Temple and Schur bounds for Ni₆ as a singly bridged pair of triangles

All 6 sites are Ni²⁺ (s = 1). H = Σ J Sᵢ·Sⱼ over 7 bonds (model values, cm⁻¹):
J = 10 on 5–6
J = 8 on 1–2, 1–3, 2–3, 4–5, 4–6
J = −8 on 3–4
Bound E(S), the lowest energy of total spin S, and find the ground state's spin.

Bounds are rounded outwards (lower ones down, upper ones up), and the squared elements w and the terms of Schur's sum are rounded up. Errors and differences come from the printed numbers.

With S(…) summing spins, H is H₀ = 8 S₁·S₃ + 8 S(1,3)·S₂ + 10 S₅·S₆ + 8 S₄·S(5,6) plus V = −8 S₃·S₄. If S(1,3), S(1,2,3), S(5,6) and S(4,5,6) have spins a, b, c and d, H₀ has Kambe's levels ε = 4 b(b+1) + c(c+1) + 4 d(d+1) − 52. Also −8 S₃·S₄ ≥ −8×1×1 = −8.

By Weyl, a sector's nth level is at least its nth ε − 8; ρ is this bound for n = 2. Its first Kambe state has ⟨H⟩ = η ≥ E, where each bond of V adds J × projection factors × the dot product of the groups it joins. V's squared elements w to other states follow from 6j symbols, and only nonzero ones are listed. Temple gives E ≥ η − Σw/(ρ − η) if η < ρ. The Schur complement gives E ≥ L if L < ρ and Σ w/(ε − 8 − L) ≤ η − L.

S = 0, 15 multiplets: (a, b, c, d) = (1, 0, 1, 0) at ε = −50, (0, 1, 0, 1) at −36, (1, 1, 0, 1) at −36, (2, 1, 0, 1) at −36, …
  η = −50 + 0 = −50, and ρ = −44.
  To (0, 1, 1, 1) at −34: w = 8²×4/9 < 28.45
  To (1, 1, 1, 1) at −34: w = 8²×1/3 < 21.34
  To (2, 1, 1, 1) at −34: w = 8²×5/9 < 35.56
  Temple: E ≥ −50 − 85.35/6 ≥ −64.23, worse than Weyl's −58.
  Schur: L = −56.07 works, as 28.45/14.07 + 21.34/14.07 + 35.56/14.07 ≤ 2.023 + 1.517 + 2.528 = 6.068 ≤ 6.07.

S = 1, 36 multiplets: (a, b, c, d) = (1, 0, 0, 1) at ε = −44, (1, 0, 1, 1) at −42, (0, 1, 1, 0) at −42, (1, 1, 1, 0) at −42, …
  η = −44 + 0 = −44, and ρ = −50.
  To (0, 1, 0, 1) at −36: w = 8²×4/9 < 28.45
  To (1, 1, 0, 1) at −36: w = 8²×1/3 < 21.34
  To (2, 1, 0, 1) at −36: w = 8²×5/9 < 35.56
  Temple fails, as η ≥ ρ.
  Schur: L = −53.24 works, as 28.45/9.24 + 21.34/9.24 + 35.56/9.24 ≤ 3.08 + 2.31 + 3.849 = 9.239 ≤ 9.24. Weyl's −52 is better.

S = 2, 40 multiplets: (a, b, c, d) = (0, 1, 0, 1) at ε = −36, (1, 1, 0, 1) at −36, (2, 1, 0, 1) at −36, (0, 1, 1, 1) at −34, …
  η = −36 + 0 = −36. The lowest ε is degenerate, so Weyl's E ≥ −44 stands.

Diagonalization certifies −53.6701 ≤ E(0) ≤ −53.6700. Errors from that upper end, relative to η − E ≈ −50 + 53.67 = 3.67, with Schur and Ritz keeping the lowest Kambe states exactly:
  Weyl: ≥ −58 (118%)
  Temple: ≥ −64.23 (288%)
  1 to 4 states: ≥ −56.07 (65%), ≤ −50 (100%)
  7 to 10 states: ≥ −53.697 (0.74%), ≤ −53.613 (1.6%)
  14 states: ≥ −53.6701 (<0.01%), ≤ −53.6700 (<0.01%)
Second-order perturbation theory, −50 − 28.45/16 − 21.34/16 − 35.56/16 ≈ −55.33, is too low by 45% of η − E.

For other spins Weyl gives E(3) ≥ −28 from (1, 2, 0, 1), E(4) ≥ −10 from (1, 2, 1, 2), E(5) ≥ 14 from (2, 3, 1, 2), and no less for the rest. So S = 0 is lowest, by between −52 + 53.67 = 1.67 and −44 + 53.6701 = 9.6701 cm⁻¹.